Exact dimer ground states of a spin-½ chain with one dimer and a lone spin per cell

Each cell n ∈ ℤ has spins aₙ, bₙ and cₙ of length ½ (ħ = 1), in that order. With Tₙ = aₙ + bₙ,

H = D + λV, D = Σₙ 0.5 Tₙ², V = Σₙ [bₙ·Tₙ₊₁ + cₙ·Tₙ₊₁ + 2 cₙ₊₁·Tₙ].

Singlets on these dimers have energy 0. Bracket the range −λ₋ ≤ λ ≤ λ₊ in which no state is lower.

Bounds are rounded outwards (lower ones down, upper ones up). Percentages come from the printed bounds.

If C is a spin, or a sum of spins, outside a dimer of total spin T, and has length at most ℓ, then −r T²/2 ≤ C·T ≤ ℓ T²/2, with r = 1 for ℓ = ½ and ℓ + 1 otherwise, the triplet being the worst case. H ≥ 0 as long as each dimer's term in D pays for its terms in λV.

For λ > 0, the terms of V, grouped by dimer, obey (bₙ₋₁ + cₙ₋₁ + cₙ₊₁)·Tₙ + cₙ₊₁·Tₙ ≥ −(5/2 + 1) Tₙ²/2, so λ₊ ≥ 2/7. H is also the sum of the translates of

0.475 T₂² + 0.025 T₃² + λ[0.75 b₁·T₂ + 0.25 b₂·T₃ + 0.95 c₁·T₂ + 0.05 c₂·T₃ + 2 c₃·T₂],

which on b₁…c₃ first turns negative at |λ| = 0.2969 for total spin 0, 0.2943 for 1, 0.3022 for 2 and 0.6122 for 3 (and no sooner for any other), so λ₊ ≥ 0.294.

Any state with ⟨λV⟩ < 0 wins once |λ| > ⟨D⟩/|⟨V⟩|. Trial states that gained little or nothing are left out. As a product state that repeats every two cells, couple a₁ with c₂ to a singlet, so that ⟨a₁·c₂⟩ = −3/4; likewise b₁ with a₂; likewise b₂ with c₃. Per cell this has ⟨D⟩ = 3/4 and ⟨V⟩ = −15/8, so λ₊ ≤ 2/5. The best state of a finite run, with singlets and unpolarized lone spins elsewhere, gives λ₊ ≤ 1/3 on c₁…c₃ (total spin ½), 0.3181 on a₁…c₃ (½), 0.3162 on c₁…c₄ (1) and 0.3119 on a₁…c₄ (0). The shares printed above for b₁…c₃ are rounded, so its optimized bound below is higher. Sharing each term among its copies in a cluster, equally or optimally, gives these lower bounds on λ₊:

best cluster tried of each length | equal shares | optimized | short of 0.3119 by | time
a₁…c₂ | 0.2499 | 0.2499 | 20% | 0.02 s
c₁…c₃ | 0.1999 | 0.272 | 13% | 0.03 s
b₁…c₃ | 0.186 | 0.295 | 5.4% | 0.04 s
a₁…c₃ | 0.212 | 0.298 | 4.5% | 0.07 s
c₁…c₄ | 0.231 | 0.298 | 4.5% | 0.2 s
b₁…c₄ | 0.2279 | 0.3028 | 2.9% | 0.8 s
a₁…c₄ | 0.233 | 0.3042 | 2.5% | 4 s

So 0.3042 ≤ λ₊ ≤ 0.3119. The lower bound comes from the row a₁…c₄, and the upper from the finite run a₁…c₄, by separate certificates that are not printed.

For λ < 0, the terms of −V, grouped by dimer, obey −(bₙ₋₁ + cₙ₋₁ + cₙ₊₁)·Tₙ − cₙ₊₁·Tₙ ≥ −(3/2 + 1/2) Tₙ²/2, so λ₋ ≥ 1/2.

As a product state that repeats every cell, point a₁, b₁, c₁ up. Per cell this has ⟨D⟩ = 1 and ⟨V⟩ = 2, so λ₋ ≤ 1/2. So λ₋ = 1/2 exactly.